Ground state of 20 particles with the Coulomb repulsion 1/r on a sphere under gravity

20 identical classical particles lie on the sphere ρ² + z² = 1, each with the energy U = 2(1 + z) (ρ is the distance from the z axis). Each of the 190 pairs adds v = 1/r, with r the straight-line distance. Enclose the lowest energy E₀ over all configurations.

Bounds are rounded outwards (lower ones down, upper ones up). Gaps come from the printed bounds.

The tangent in r² at r = 1.45 gives v ≥ 1.0344 − 0.16401r² (rounded outwards). All points lie in a ball of squared radius 1, so Σ_pairs r² ≤ 400, while U ≥ 0, and E₀ ≥ 130.9.

The best of 600 numerical descents (point group Cs), with its particles grouped by place on the meridian, and with distances and energies from the unrounded positions:
particles | ρ | z | azimuths φ (°) | nearest r | ΣU | Σv within
1 | 0.427 | 0.904 | 0 | 0.886 | 3.808 | 0
3 | 0.74 to 0.79 | 0.61 to 0.67 | 102 180 258 | 0.84 to 0.88 | 9.905 | 2.763
5 | 0.98 to 1 | 0.04 to 0.21 | 0 52 141 219 308 | 0.76 to 0.8 | 11.353 | 7.291
2 | 0.986 | −0.164 | 94 266 | 0.719 | 3.343 | 0.508
3 | 0.89 to 0.92 | −0.45 to −0.4 | 27 180 333 | 0.71 to 0.74 | 3.383 | 2.392
4 | 0.67 to 0.75 | −0.74 to −0.66 | 73 132 228 287 | 0.67 to 0.7 | 2.394 | 5.937
2 | 0.28 to 0.39 | −0.96 to −0.92 | 0 180 | 0.671 | 0.239 | 1.491
Pairs between rows add 133.298. The total, verified and rounded up, gives E₀ ≤ 188.11.

Let K(x, x′) = Σ_m K_m(s, s′) cos m(φ − φ′), s being the place on the meridian. If each K_m is a positive semidefinite form in a few functions of s, then Σ_ij K, with i = j included, is a sum of squares. Subtracting it and sharing the one-body terms among the pairs gives E₀ ≥ 190 min [v − 2K(x, x′) + W(x) + W(x′)] with W = [U − K(x, x)]/19. With functions adapted to the trial configuration above, a semidefinite program picks K at sampled positions, and the minimum is then bounded rigorously on small cells that cover all positions. Its dual, the relaxed optimum, is a pair distribution that no configuration need have. The table gives its (uncertified) particle count and mean z in zones cut midway between the rows above, omitting zones with under 0.01 and merging neighbours whose means nearly coincide. Gaps are relative to 20a|v′(a)| = 27.4, with a = 0.729 the median nearest distance.
functions for m = 0, 1, … | relaxed optimum | lower bound | gap | seconds
5 3 1 | 0.03 at 0.95, 6.85 at 0.54, 0.08 at 0.2, 0.05 at −0.21, 12.86 at −0.61, 0.13 at −0.93 | 176.8 | 41% | 6.7
6 4 3 1 1 | 0.13 at 0.96, 6.41 at 0.51, 0.74 at 0.35, 0.17 at −0.2, 10.52 at −0.5, 0.32 at −0.66, 1.71 at −0.98 | 183.66 | 16% | 8.4
8 6 5 4 3 1 1 | 1.05 at 0.94, 3.02 at 0.58, 3.41 at 0.25, 2.54 at −0.18, 4.77 at −0.39, 3.03 at −0.75, 2.18 at −0.91 | 187.50 | 2.2% | 9.1
11 9 8 7 5 5 4 2 1 | 1.21 at 0.9, 3.07 at 0.58, 4.31 at 0.16, 2.45 at −0.17, 3.31 at −0.43, 3.6 at −0.72, 2.05 at −0.93 | 187.91 | 0.73% | 11
13 12 11 10 9 8 7 6 5 4 3 1 1 | 1.15 at 0.9, 2.88 at 0.61, 4.44 at 0.18, 2.74 at −0.18, 3.14 at −0.45, 3.44 at −0.71, 2.21 at −0.92 | 187.93 | 0.66% | 20

A harmonic costs nothing on a thin ring where its own sum vanishes. On the trial's largest row, the unrounded angles give Σ_ij cos m(φ − φ′) = 0.46, 0.93, 0.004, 6.71, 6.57, 1.19, 8.73, 11.87, 2.32, 0.84, 2.37, 0.04 for m = 1 to 12. Of the best kernel's gap of 0.18 (with shares from unrounded values), 30% is the trial's Σ_ij K, led by m = 6 (9%), m = 1 (6%), m = 3 (5%) and m = 5 (3%). Passing from sampled positions to whole cells loses 19%, and the rest is pairs above the minimum.

The number n of particles with z > cos(3π/8) ≈ 0.383 is 4 in the trial and 4.39 in the best kernel's relaxed optimum. Adding up the table's zones by their means would give 4.03, but the cut runs through a zone. Once n is fixed, pairs with two, one or no particles there can have separate minima. For n = 4 a new kernel gives 6 × 0.98916 + 64 × 0.98911 + 120 × 0.98904 ≥ 187.92. One more kernel is made for n = 0 to 3 together and one for n = 5 to 20 together (30 s in all), and each n takes the best bound from any kernel, the earlier ones included:
n | E, at least
0 to 18 | 187.93
19 to 20 | 187.94
No value of n is ruled out. In all, 187.93 ≤ E₀ ≤ 188.11, a gap of 0.66% against the tangent's 209%.